A sum of squares for a compass model on an infinite chain of period four

Each site has a spin ½ with Pauli matrices X, Y, Z, and a string is a product of these. H is the sum of h over all shifts of the site numbers by multiples of 4. Enclose the ground-state energy per cell, e₀, for
  (a) h = Z₁Z₂ + X₂X₃ + Z₃Z₄ + 3X₄X₅
  (b) h = −3X₁X₂ − 3Z₂Z₃ − 2X₃X₄ − 3Z₄Z₅
  (c) h = −Z₁Z₂ − X₂X₃ − Z₃Z₄ − X₄X₅

Bounds are rounded outwards (lower ones down, upper ones up). Unless stated otherwise, percentages come from the rounded numbers as printed.

(a) Giving each term its own lowest eigenvalue, e₀ ≥ −6. The aim is to write the energy as a constant plus squares A†A, whose means cannot be negative. H is unchanged by shifts. Average the ground state over them, and write ≃ between operators that then have equal means. In A†A, two strings with real coefficients leave a cross term only if they commute, and a relative factor i reverses that. Take
  A₁ = 5 + 6X₄X₅ − iX₂Y₃Z₄ − 2iX₄Y₅Z₆
    A₁†A₁ = 66 + 60X₄X₅ − 12X₂Y₃Y₄X₅ + 24Z₅Z₆ ≃ 66 + 60X₄X₅ − 12X₂Y₃Y₄X₅ + 24Z₁Z₂
  A₂ = 4Z₃ + 3Z₄ + 3iX₂Y₃ + 2iY₄X₅
    A₂†A₂ = 38 + 24Z₃Z₄ + 24X₂X₃ + 12X₄X₅ + 12X₂Y₃Y₄X₅
Let W = A₁†A₁ + A₂†A₂, and compare it with the energy term by term:
operator | coefficient in W | in 24h
Z₁Z₂ | 24 | 24
X₂X₃ | 24 | 24
Z₃Z₄ | 24 | 24
X₄X₅ | 60 + 12 = 72 | 72
X₂Y₃Y₄X₅ | −12 + 12 = 0 | 0
1 | 66 + 38 = 104 | 0
So 24h ≃ W − 104. As ⟨W⟩ ≥ 0, e₀ ≥ −13/3 ≥ −4.3334.

For an upper bound, start from the uniform mixture with X₂X₃ = X₄X₅ = −1, repeated every four sites. With c = cos θ and s = sin θ, U = exp(iθG/2) has U†PU = cP + i·sPG if P anticommutes with G. Apply U, with all its repeats, in turn for
  G = X₂Y₃Z₄, c₁ = 40/41, s₁ = 9/41
  G = Z₁Y₂X₃, c₂ = 40/41, s₂ = 9/41
Only products of the fixed strings have nonzero means in the starting state, so ⟨Z₁Z₂⟩ = −c₁s₂ = −360/1681, ⟨X₂X₃⟩ = ⟨X₄X₅⟩ = −c₁c₂ = −1600/1681, ⟨Z₃Z₄⟩ = −s₁c₂ = −360/1681. This gives ⟨h⟩ = −360/1681 − 1600/1681 − 360/1681 + 3·(−1600/1681) = −7120/1681 ≤ −4.2355.

Hence −4.3334 ≤ e₀ ≤ −4.2355, a gap of 2.3% of the trial energy's depth below the spectrum's mean (at 0). A ring of 12 sites gives −4.263 (uncertified). Of the unrounded lower bound's slack in that ring, in shares rounded to add up, the squares in turn hold 49%, 51%.

(b) Term by term, e₀ ≥ −11. Average as before. Take
  A₁ = 5 − 2X₃X₄ − 4Z₄Z₅ − 2X₅X₆ − iX₁Y₂Z₃
    A₁†A₁ = 50 − 20X₃X₄ − 40Z₄Z₅ − 20X₅X₆ + 8X₃X₄X₅X₆ + 4X₁Y₂Y₃X₄ ≃ 50 − 20X₃X₄ − 40Z₄Z₅ − 20X₁X₂ + 8X₃X₄X₅X₆ + 4X₁Y₂Y₃X₄
  A₂ = 6X₃X₄ − 4X₅X₆ + 5iZ₂Y₃X₄
    A₂†A₂ = 77 − 48X₃X₄X₅X₆ − 60Z₂Z₃
  A₃ = 10Z₂ − 9Z₃ − 6iX₁Y₂ + 2iY₃X₄
    A₃†A₃ = 221 − 180Z₂Z₃ − 120X₁X₂ − 36X₃X₄ − 24X₁Y₂Y₃X₄
Let W = 6A₁†A₁ + A₂†A₂ + A₃†A₃:
operator | in W | in 80h
X₁X₂ | 6·(−20) − 120 = −240 | −240
Z₂Z₃ | −60 − 180 = −240 | −240
X₃X₄ | 6·(−20) − 36 = −156 | −160
Z₄Z₅ | 6·(−40) = −240 | −240
X₃X₄X₅X₆ | 6·8 − 48 = 0 | 0
X₁Y₂Y₃X₄ | 6·4 − 24 = 0 | 0
1 | 6·50 + 77 + 221 = 598 | 0
So 80h ≃ W − 598 − 4X₃X₄. As ⟨W⟩ ≥ 0 and no string's mean exceeds 1 in size, e₀ ≥ (−598 − 4)/80 = −7.525.

For an upper bound, take these blocks side by side (unnormalized, with Z = 1 on ↑), repeated every four sites:
  |↑↓⟩ + 4|↓↑⟩ on sites 1 and 2, with ⟨Z₁⟩ = −15/17, ⟨Z₂⟩ = 15/17, ⟨X₁X₂⟩ = 8/17
  5|↑↓⟩ + |↓↑⟩ on sites 3 and 4, with ⟨Z₃⟩ = 12/13, ⟨Z₄⟩ = −12/13, ⟨X₃X₄⟩ = 5/13
A term's mean is the product of its parts' means in the blocks. This gives ⟨h⟩ = −3·(8/17) − 3·(15/17)·(12/13) − 2·(5/13) − 3·(−12/13)·(−15/17) = −1562/221 ≤ −7.0678.

Hence −7.525 ≤ e₀ ≤ −7.0678, a gap of 6.5% of the trial energy's depth below the spectrum's mean (at 0). A ring of 12 sites gives −7.168. The squares hold 31%, 44%, 17%, and the leftover terms 8%.

(c) Term by term, e₀ ≥ −4. Average as before. Take
  A₁ = 4 − 5X₂X₃ − 4iZ₁Y₂X₃ − iZ₃Y₄X₅
    A₁†A₁ = 58 − 40X₂X₃ − 40Z₁Z₂ + 10X₂Y₃Y₄X₅
  A₂ = 4 − 5X₄X₅ − iX₂Y₃Z₄ − 4iX₄Y₅Z₆
    A₂†A₂ = 58 − 40X₄X₅ + 10X₂Y₃Y₄X₅ − 40Z₅Z₆ ≃ 58 − 40X₄X₅ + 10X₂Y₃Y₄X₅ − 40Z₁Z₂
  A₃ = 2Z₃ − 2Z₄ − iX₂Y₃ + iY₄X₅
    A₃†A₃ = 10 − 8Z₃Z₄ − 4X₂X₃ − 4X₄X₅ − 2X₂Y₃Y₄X₅
Let W = A₁†A₁ + A₂†A₂ + 10A₃†A₃:
operator | in W | in 80h
Z₁Z₂ | −40 − 40 = −80 | −80
X₂X₃ | −40 + 10·(−4) = −80 | −80
Z₃Z₄ | 10·(−8) = −80 | −80
X₄X₅ | −40 + 10·(−4) = −80 | −80
X₂Y₃Y₄X₅ | 10 + 10 + 10·(−2) = 0 | 0
1 | 58 + 58 + 10·10 = 216 | 0
So 80h ≃ W − 216. Thus e₀ ≥ −27/10 = −2.7.

For an upper bound, take these blocks side by side, repeated every four sites:
  4|↑↓⟩ + |↓↑⟩ on sites 2 and 3, with ⟨Z₂⟩ = 15/17, ⟨Z₃⟩ = −15/17, ⟨X₂X₃⟩ = 8/17
  |↑↓⟩ + 4|↓↑⟩ on sites 4 and 5, with ⟨Z₄⟩ = −15/17, ⟨Z₅⟩ = 15/17, ⟨X₄X₅⟩ = 8/17
This gives ⟨h⟩ = −(15/17)·(15/17) − 8/17 − (−15/17)·(−15/17) − 8/17 = −722/289 ≤ −2.4982.

Hence −2.7 ≤ e₀ ≤ −2.4982, a gap of 8.1% of the trial energy's depth below the spectrum's mean (at 0). A ring of 12 sites gives −2.576. The squares hold 42%, 41%, 17%.